Bounds on the magnetization curve of the spin-1/2 Heisenberg antiferromagnet on the plaquette square lattice, J = (3/4, 1)

Spins 1/2 sit on the infinite plaquette square lattice. Its 2D cell has four sites (A1 to A4), and A2(0,−1) is A2 shifted by (0,−1) cells. Each cell's eight bonds form two symmetry classes:
class 1, J₁ = 3/4: A1–A2, A1–A4, A2–A3, A3–A4 (making squares)
class 2, J₂ = 1: A1–A2(0,−1), A1–A4(−1,0), A2–A3(−1,0), A3–A4(0,1) (making squares)
H = Σ J Sᵢ·Sⱼ − h Σ Sᶻᵢ counts each bond once, with ħ = 1. Bound the ground-state energy per site e at every h ≥ 0, and the field h* at which all spins become polarized.

Decimal bounds and ranges are rounded outwards (lower ends down, upper ends up). Gaps come from the rounded bounds.

Let c₁, c₂ be the mean of ⟨S·S⟩ over each class, and m that of ⟨Sᶻ⟩. Then e = (3/4)c₁ + c₂ − hm. A piece with total spin T has Tᶻ ≤ T, so any rising line under its levels, plotted against T, is an operator inequality in Tᶻ. Averaged over the piece's symmetry copies, it holds for these means in any state. S₁, S₂, … are a piece's spins as listed, and a sum of spins shares its letter with its quantum number.

The bond A1–A2 has levels −3/4, 1/4 at T = 0, 1, so c₁ ≥ max[−3/4, 2m − 3/4].
The bond A1–A2(0,−1) likewise gives c₂ ≥ max[−3/4, 2m − 3/4].
(a) On the four-arm star {A1, A2, A4, A2(0,−1), A4(−1,0)}, K = S₂+S₃+S₄+S₅ and T = S₁+K give S₁·K = (1/2)T(T+1) − (1/2)K(K+1) − 3/8. Its lowest level for each T is −1, −3/2, 1 at T = 1/2, 3/2, 5/2, and Tᶻ averages to 5m. So
  2c₁ + 2c₂ ≥ max[−3/2, (25/2)m − 21/4].
(b) On the square {A1, A3(−1,−1), A2(0,−1), A4(−1,0)} (opposite corners first), K = S₁+S₂, L = S₃+S₄ and T = K+L give K·L = (1/2)T(T+1) − (1/2)L(L+1) − (1/2)K(K+1). Its lowest level for each T is −2, −1, 1 at T = 0, 1, 2, and Tᶻ averages to 4m. So
  4c₂ ≥ max[−2, 4m − 2, 8m − 3].
(c) The square {A1, A3, A2, A4} (opposite corners first) has the levels of (b), and Tᶻ averages to 4m. So
  4c₁ ≥ max[−2, 4m − 2, 8m − 3].

Minimizing e under these, with c₁ ≤ 1/4, c₂ ≤ 1/4 and |m| ≤ 1/2, gives a broken line:
h | optimal c₁, c₂ | optimal m | e ≥
0 to 1/4 | −1/4, −1/2 | 0 | −11/16
1/4 to 7/4 | −3/8, −3/8 | 1/8 | −21/32 − (1/8)h
7/4 to 7/2 | −1/4, −1/4 | 1/4 | −7/16 − (1/4)h
above 7/2 | 1/4, 1/4 | 1/2 | 7/16 − (1/2)h
As e is concave in h, and its slope is at least −1/2, only the corners need proof, each by a positive combination of the inequalities:
  h = 0: e = (3/4)(c₁ + c₂) + (1/4)c₂ ≥ −9/16 − 1/8 = −11/16
  h = 1/4: e = (3/4)(c₁ + c₂) + (1/4)(c₂ − m) ≥ −9/16 − 1/8 = −11/16
  h = 7/4: e = (c₂ − m) + (3/4)(c₁ − m) ≥ −1/2 − 3/8 = −7/8
  h = 7/2: e = (3/4)(c₁ − 2m) + (c₂ − 2m) ≥ −9/16 − 3/4 = −21/16

Trial states give upper bounds. In the cone state the spins have azimuth 0° at A1, 180° at A2, 0° at A3, 180° at A4 in every cell, and one polar angle θ. So e ≤ −(7/16) sin²θ + (7/16) cos²θ − (1/2)h cos θ, which is least at cos θ = (2/7)h, up to 1.
State 1 has each class-2 square at its lowest level with T = Tᶻ = 0: c₁ = 0, c₂ = −1/2 and m = 0, so e ≤ −1/2.
State 2 has all spins up: c₁ = 1/4, c₂ = 1/4 and m = 1/2, so e ≤ 7/16 − (1/2)h.

The pieces are added one at a time below. Gaps are relative to 0.500, the size of the trial energy at h = 0. The last column is what the inequalities allow once e is at most the trial energy, before that is rounded.
h | e ≥ from bonds | with (a) | with (b) | with (c) | e ≤ | gap | m over its saturated value
0 | −1.313 | −0.750 | −0.688 | −0.688 | −0.500 (state 1) | 38% | ≤ 0.43
0.5 | −1.313 | −0.750 | −0.730 | −0.719 | −0.500 (state 1) | 44% | ≤ 0.55
1 | −1.313 | −0.844 | −0.813 | −0.782 | −0.508 (cone) | 55% | ≤ 0.65
1.5 | −1.313 | −0.938 | −0.896 | −0.844 | −0.598 (cone) | 49% | ≤ 0.72
2 | −1.313 | −1.032 | −0.980 | −0.938 | −0.723 (cone) | 43% | 0.04 to 0.79
2.5 | −1.313 | −1.125 | −1.063 | −1.063 | −0.883 (cone) | 36% | 0.17 to 0.86
3 | −1.313 | −1.219 | −1.188 | −1.188 | −1.080 (cone) | 22% | 0.32 to 0.93

Above h = 7/2 the lower bound equals the polarized state's energy, so h* ≤ 7/2 = 3.5. The cone is lower than that state up to h = 7/2. So h* = 7/2 exactly.